Proving Temple's hypothesis for ¹Σ⁺, ³Σ⁺ and ³Π in Li₃H⁸⁺ (line, R = 1 bohr)

Two electrons move in the continuum around fixed nuclei: Li(1), Li(2), Li(3) and H lie on a line in that order, with spacing R, where R = 1. In atomic units Ĥ = h₁ + h₂ + 1/r₁₂, with h = −∇²/2 − 3/r_Li(1) − 3/r_Li(2) − 3/r_Li(3) − 1/r_H. Energies omit the nuclear repulsion, 3/1 + 2·9/1 + 3/2 + 9/2 + 3/3 = 28. The point group is C∞v, of whose rotations about the z axis only multiples of 45° are used to sort the states. In each of the sectors ¹Σ⁺ (totally symmetric), ³Σ⁺ and ³Π (transforming like x), the levels are E₀ ≤ E₁ ≤ …, with each multiplet counted once. How much repulsion must a bound on E₁ keep for Temple's inequality to bound E₀?

Bounds are rounded outwards (lower ones and ρ down, upper ones up). Gaps and widths come from the printed numbers, and the gaps are rounded up.

For a normalized ψ of K symmetrized correlated Gaussians, λ = ⟨Ĥ⟩ is an upper bound and r = (Ĥ − λ)ψ is the residual. If λ < ρ ≤ E₁, then (Ĥ − E₀)(Ĥ − ρ) ≥ 0, which gives Temple's E₀ ≥ λ − ‖r‖²/(ρ − λ). Even with half its kinetic energy, h is certified to stay above −17.3. So with T the electrons' kinetic energy and any s > 0, Ĥ + c ≥ (T + s)/2 for c = 34.6 + s/2. Dividing the product by Ĥ + c discounts the residual's short wavelengths, and gives the weighted bound E₀ ≥ λ − μ(ρ + c)/(ρ − λ) for a certified μ ≥ 2⟨r|(T + s)⁻¹|r⟩. Both norms are rounded up far enough to cover the rounding of λ.

The states of h below −3.44 are counted by the eigenvalues above 1 of its Birman–Schwinger kernel. Expanding that in 1540 Sturmians, with a bound on the rest, shows that eigenvalue number 16 is at most 0.962, so there are only 15: 7×σ + 3×π + δ. Gaussian orbitals |i⟩ approximate those, and 2×π + 3×σ more, marked °, allow for correlation. Bounds on their residuals prove h ≥ Σ eᵢ|i⟩⟨i| − 3.44(1 − P), where P projects on all 22. These are the main ones used below, with their radius about the centre of charge, their mean inverse distance from each kind of centre (which shows where they sit) and their e:

orbital | √⟨r²⟩ | ⟨1/r_Li(1)⟩ | ⟨1/r_Li(2)⟩ | ⟨1/r_Li(3)⟩ | ⟨1/r_H⟩ | e
1σ | 0.676 | 1.08 | 2.61 | 1.35 | 0.56 | −11.317
2σ | 1.03 | 1.45 | 1.16 | 2.14 | 0.73 | −9.695
3σ | 1.13 | 2.15 | 1.65 | 1.25 | 0.56 | −8.421
1π | 1.10 | 0.78 | 1.15 | 0.89 | 0.52 | −6.059
4σ | 1.7 | 0.55 | 0.73 | 1.11 | 1.37 | −5.045
5σ | 1.5 | 0.67 | 1.03 | 0.79 | 0.58 | −4.903
2π | 1.5 | 0.80 | 0.80 | 0.85 | 0.59 | −4.737
6σ | 1.7 | 0.94 | 0.92 | 0.90 | 0.55 | −3.925
3π | 2.0 | 0.61 | 0.73 | 0.62 | 0.54 | −3.578
8σ° | 1.5 | 0.90 | 1.60 | 1.26 | 0.72 | −2.499
5π° | 1.6 | 0.80 | 0.90 | 1.07 | 0.57 | −2.385
10σ° | 1.6 | 1.54 | 1.91 | 0.95 | 0.63 | −1.758

Without repulsion a configuration has its bare energy, the sum of its e. A state with an electron outside P is only known to lie above −11.317 − 3.44 = −14.757, a ceiling on every bound from these orbitals. Bazley's projection restores part of the repulsion: by Cauchy–Schwarz, 1/r₁₂ is at least the operator that is (Q r₁₂ Q)⁻¹ on a set Q of configurations and 0 elsewhere, so that replacement lowers every level. A bound is set either by an eigenvalue of the matrix inside Q or by something left outside. Q starts from the lowest two configurations. Each later step adds the lowest one outside if that holds the bound down, and otherwise the one that gains most at that step. The first few give a certificate: with their bare energies D on a diagonal and a rounded matrix M ≥ Q r₁₂ Q, completing squares in D + M⁻¹ − x leaves as many negative ones as there are eigenvalues below x. That is done with the exact M⁻¹ and shown rounded, without terms under 0.0005, and rounding M and x can leave it a little below the table's row for the same configurations. The conclusions use each table's last row, and not these short certificates. Each table also shows how far below λ the two bounds on E₀ fall with that ρ, rounded up.

¹Σ⁺ has 10·11/2 (σ⊗σ) + 5·6/2 (π⊗π) + 1·2/2 (δ⊗δ) = 71 configurations. With K = 256 (53 s), λ = −21.170447, ‖r‖² = 1.30, s = 5, c = 37.1 and μ = 5.08×10⁻⁵.

added to Q | its bare energy | ρ set by | ρ | ρ − λ | Temple gap | weighted gap
nothing |  | 1σ 2σ | −21.012 | 0.158447 | 8.21 | 0.005159
(1σ)² | −11.317 − 11.317 = −22.634 | 1σ 2σ | −21.012 | 0.158447 | 8.21 | 0.005159
1σ 2σ | −11.317 − 9.695 = −21.012 | Q's matrix | −19.900 | 1.270447 | 1.03 | 0.000688
2σ 3σ | −9.695 − 8.421 = −18.116 | Q's matrix | −19.870 | 1.300447 | 1.00 | 0.000674
1σ 4σ | −11.317 − 5.045 = −16.362 | Q's matrix | −19.847 | 1.323447 | 0.983 | 0.000663
1σ 8σ° | −11.317 − 2.499 = −13.816 | Q's matrix | −19.835 | 1.335447 | 0.974 | 0.000657
1σ 5σ | −11.317 − 4.903 = −16.220 | Q's matrix | −19.825 | 1.345447 | 0.967 | 0.000653
all 71 |  | Q's matrix | −19.758 | 1.412447 | 0.921 | 0.000624

Dropping the repulsion already gives ρ > λ. For the first three, with x = −19.873:

rows of M | rows of M⁻¹, to four decimals | diagonal of D + M⁻¹ − x
0.847  −0.040  0.002 | 1.1832  0.0541  0.0083 | −1.5778
−0.040  0.904  −0.190 | 0.0541  1.1571  0.2308 | 0.0181
0.002  −0.190  0.952 | 0.0083  0.2308  1.0965 | 2.8535

The quadratic form is about 2.853(v₃ + 0.003v₁ + 0.081v₂)² − 1.578(v₁ − 0.034v₂)² + 0.0012v₂². Outside Q nothing is below 1σ 3σ at −19.738, so E₁ ≥ −19.873, against the table's −19.870.

³Σ⁺ has 10·9/2 (σ⊗σ) + 5·4/2 (π⊗π) = 55 configurations. With K = 256 (51 s), λ = −20.184939, ‖r‖² = 1.17, s = 5, c = 37.1 and μ = 4.17×10⁻⁵.

added to Q | its bare energy | ρ set by | ρ | ρ − λ | Temple gap | weighted gap
nothing |  | 1σ 3σ | −19.738 | 0.446939 | 2.62 | 0.001620
1σ 2σ | −11.317 − 9.695 = −21.012 | 1σ 3σ | −19.738 | 0.446939 | 2.62 | 0.001620
1σ 3σ | −11.317 − 8.421 = −19.738 | Q's matrix | −18.912 | 1.272939 | 0.920 | 0.000596
1σ 6σ | −11.317 − 3.925 = −15.242 | Q's matrix | −18.904 | 1.280939 | 0.914 | 0.000593
1σ 10σ° | −11.317 − 1.758 = −13.075 | Q's matrix | −18.897 | 1.287939 | 0.909 | 0.000590
2σ 4σ | −9.695 − 5.045 = −14.740 | Q's matrix | −18.891 | 1.293939 | 0.905 | 0.000587
2σ 8σ° | −9.695 − 2.499 = −12.194 | Q's matrix | −18.885 | 1.299939 | 0.901 | 0.000585
all 55 |  | Q's matrix | −18.856 | 1.328939 | 0.881 | 0.000573

Dropping the repulsion already gives ρ > λ. For the first three, with x = −18.906:

rows of M | rows of M⁻¹, to four decimals | diagonal of D + M⁻¹ − x
1.358  −0.060  0.031 | 0.7382  0.0351  −0.0105 | −1.3678
−0.060  1.216  −0.155 | 0.0351  0.8339  0.0771 | 0.0019
0.031  −0.155  1.662 | −0.0105  0.0771  0.6091 | 4.2731

The quadratic form is about 4.273(v₃ − 0.002v₁ + 0.018v₂)² − 1.368(v₁ − 0.026v₂)² + 0.0014v₂². Outside Q nothing is below 2σ 3σ at −18.116, so E₁ ≥ −18.906, against the table's −18.904.

³Π has 10·5 (σ⊗π) + 5·1 (π⊗δ) = 55 configurations. With K = 256 (100 s), λ = −16.47517, ‖r‖² = 0.653, s = 10, c = 39.6 and μ = 0.000128. This ψ also reaches ³Φ, which Bazley's bound puts above −14.757.

added to Q | its bare energy | ρ set by | ρ | ρ − λ | Temple gap | weighted gap
nothing |  | 1σ 2π | −16.054 | 0.42117 | 1.56 | 0.00716
1σ 1π | −11.317 − 6.059 = −17.376 | 1σ 2π | −16.054 | 0.42117 | 1.56 | 0.00716
1σ 2π | −11.317 − 4.737 = −16.054 | 2σ 1π | −15.754 | 0.72117 | 0.906 | 0.00424
2σ 1π | −9.695 − 6.059 = −15.754 | Q's matrix | −15.401 | 1.07417 | 0.608 | 0.00289
1σ 5π° | −11.317 − 2.385 = −13.702 | Q's matrix | −15.374 | 1.10117 | 0.594 | 0.00282
2σ 3π | −9.695 − 3.578 = −13.273 | Q's matrix | −15.365 | 1.11017 | 0.589 | 0.00280
3σ 2π | −8.421 − 4.737 = −13.158 | Q's matrix | −15.363 | 1.11217 | 0.588 | 0.00279
all 55 |  | Q's matrix | −15.356 | 1.11917 | 0.584 | 0.00278

Dropping the repulsion already gives ρ > λ. For the first three, with x = −15.401:

rows of M | rows of M⁻¹, to four decimals | diagonal of D + M⁻¹ − x
1.262  −0.017  −0.012 | 0.7926  0.0097  0.0078 | −1.1824
−0.017  1.513  −0.156 | 0.0097  0.6686  0.0735 | 0.0156
−0.012  −0.156  1.421 | 0.0078  0.0735  0.7119 | 0.3589

The quadratic form is about −1.182(v₁ − 0.008v₂ − 0.007v₃)² + 0.359(v₃ + 0.205v₂)² + 0.0006v₂². Outside Q nothing is below 1σ 3π at −14.895, so E₁ ≥ −15.401.

Below, E₀ is enclosed by λ and the smallest gap. Separate Ritz calculations bound E₁ from above. The width of E₀'s enclosure is given relative to the ionization energy (the ion's ground energy, from a separate trial function, less this level's upper bound: −11.314 + 21.170 = 9.856 for ¹Σ⁺, −11.314 + 20.184 = 8.870 for ³Σ⁺, −11.314 + 16.475 = 5.161 for ³Π).

sector | leading configurations of E₀ → E₁ (uncertified) | E₀ | width | E₁ | E₁ − E₀
¹Σ⁺ | (1σ)² (95%) → 1σ 2σ (96%) | [−21.171071, −21.170447] | 0.0063% | [−19.758, −19.660] | [1.412, 1.512]
³Σ⁺ | 1σ 2σ (99%) → 1σ 3σ (over 99%) | [−20.185512, −20.184939] | 0.0065% | [−18.856, −18.814] | [1.328, 1.372]
³Π | 1σ 1π (99%) → 1σ 2π (93%) | [−16.47795, −16.47517] | 0.054% | [−15.356, −15.315] | [1.119, 1.163]

The second Ritz value of ψ's Gaussians, −15.293 in ³Π, is above E₁ and would be a false ρ. The lowest triplet is ³Σ⁺, as the same methods give ³Π ≥ −16.47795 and at least −14.757 in every other sector.